A one-dimensional cluster A₂BC with contact forces

The real line holds two bosons A of mass 1, one particle B of mass 4 and a fixed centre C. H = Σpᵢ²/2mᵢ + Σgᵢⱼδ(xᵢ − xⱼ) over six pairs (ħ = 1), where g(AA) = −1, g(AB) = −2, g(AC) = 1 and g(BC) = −3. Is A₂BC stable, and where is the bottom E of its spectrum?

Decimal bounds, including those on the margin of stability, are rounded outwards (lower ones down, upper ones up). Percentages come from the printed bounds.

A pair of reduced mass μ has the cusp exp(−κ|x|), with κ = −μg: κ(AA) = 1 × 1/2 = 1/2, κ(AB) = 2 × 4/5 = 8/5, κ(AC) = −1 × 1 = −1 and κ(BC) = 3 × 4 = 12. So A₂ is bound at −½ × 1/2 × 1 = −1/4, AB is bound at −½ × 8/5 × 2 = −8/5 and BC is bound at −½ × 12 × 3 = −18.

Share each particle's kinetic energy equally among its attractive pairs (two for A, three for B), which then have reduced masses μ(AA) = 1, μ(AB) = 12/7 and μ(BC) = 12. Dropping the AC repulsion leaves E ≥ −Σμg²/2 = −859/14 ≥ −61.3572.

Barta: E is at least the least Hψ/ψ of any positive ψ. The product ψ of the six cusps cancels every δ, and decays in each gap at the rate a = Σκ of the pairs spanning it. With vᵢ = −∂ᵢ ln ψ/mᵢ, the six orderings up to reflection have
ordering | a | v | Hψ/ψ = −Σ½mv² | probability, rounded to sum to 1
AABC | 11/10, 6/5, 10 | −11/10, −1/10, −11/5, 0 | −121/200 − 1/200 − 242/25 = −1029/100 | 0.3775
AACB | 11/10, 6/5, 76/5 | −11/10, −1/10, 0, 19/5 | −121/200 − 1/200 − 722/25 = −2949/100 | 0.2483
ABAC | 11/10, 131/10, 10 | −11/10, −3, 31/10, 0 | −121/200 − 18 − 961/200 = −2341/100 | 0.0346
ABCA | 11/10, 131/10, 11/10 | −11/10, −3, 0, 11/10 | −121/200 − 18 − 121/200 = −1921/100 | 0.3143
ACAB | 11/10, 131/10, 76/5 | −11/10, 0, −21/10, 19/5 | −121/200 − 441/200 − 722/25 = −3169/100 | 0.0228
BAAC | 76/5, 131/10, 10 | −19/5, 21/10, 31/10, 0 | −722/25 − 441/200 − 961/200 = −3589/100 | 0.0025
The least value, in BAAC, proves E ≥ −3589/100 = −35.8900. The probabilities go as 1/Πa, and averaging with their unrounded values gives E ≤ −18.8667.

The v need not be a gradient. Squaring ∂ᵢ + mᵢvᵢ proves E ≥ −max Σ½mv² whenever the separation speeds of two neighbours, before and after their exchange, add up to at least −2g: 2 for AA, 4 for AB, −2 for AC and 6 for BC. The centre C keeps v = 0. The optimum rounds to this, with v reversed and negated in mirror images.
ordering | v | Σ½mv²
AABC | −2.14, −1.14, −2.93, 0 | 20.1094
AACB | −1.5, −0.5, 0, 3.07 | 20.0998
ABAC | −1.93, −2.54, 3.25, 0 | 20.0469
ABCA | −1.63, −3, 0, 1.25 | 20.1097
ACAB | −1, 0, −2.5, 2.87 | 20.0988
BAAC | −2.61, 2, 3, 0 | 20.1242
In ABCA, for instance, AB has −1.37 + 5.37 = 4 with BACA, BC has 3 + 3 = 6 with ACBA and CA has 1.25 − 3.25 = −2 with ABAC. Hence E ≥ −20.1242.

For an upper bound, let the rate in a gap depend freely on the two groups that it separates: a = 1.4 for A–ABC, 13.5 for B–A₂C, 12.4 for C–A₂B, 2 for A₂–BC and 13.3 for AB–AC.
ordering | probability | v | Σ½mv² | contacts Σga
AABC | 0.2813 | −1.4, −0.6, −2.6, 0 | 14.68 | −1.4 − 4 − 37.2 = −42.6
AACB | 0.2584 | −1.4, −0.6, 0, 3.375 | 23.94 | −1.4 + 2 − 40.5 = −39.9
ABAC | 0.0423 | −1.4, −2.975, 0.9, 0 | 19.09 | −2.8 − 26.6 + 12.4 = −17
ABCA | 0.3747 | −1.4, −2.975, 0, 1.4 | 19.66 | −2.8 − 39.9 + 1.4 = −41.3
ACAB | 0.0389 | −1.4, 0, −0.2, 3.375 | 23.78 | 1.4 + 13.3 − 27 = −12.3
BAAC | 0.0044 | −3.375, 0.2, 0.9, 0 | 23.21 | −27 − 13.3 + 12.4 = −27.9
The unrounded entries give E ≤ −19.5730, and sums of 3, 8 and 24 such functions, with identical particles told apart and then symmetrized, give −19.6899, −19.8005 and −19.8198 (1.3 s).

Against E ≤ −19.8198, relative gaps are 210% for shared kinetic energy, 81% for Barta and 1.4% for the unrounded v, whose bound is −20.1031 (20 ms). Dropping the AC repulsion lowers that to −23.028. Uncertified, the optimum's multipliers (and the trial state) give probability 0.406 (0.401) to ABCA, 0.258 (0.262) to AACB and 0.211 (0.245) to AABC, the trial state's three likeliest orderings, while ⟨δ⟩ is 0.93 (0.87) for AA, 1.46 (1.28) for AB, 1.08 (1.10) for AC and 11.86 (11.95) for BC.

The same bound on the fragments gives thresholds of at least −18.6839 for A + ABC, −73/4 for A₂ + BC, at least −4.2300 for C + A₂B, −8/5 for AB + AC and at least −0.2500 for B + A₂C. So A₂BC is stable, by at least 1.1359, or about 5.7% of |E|.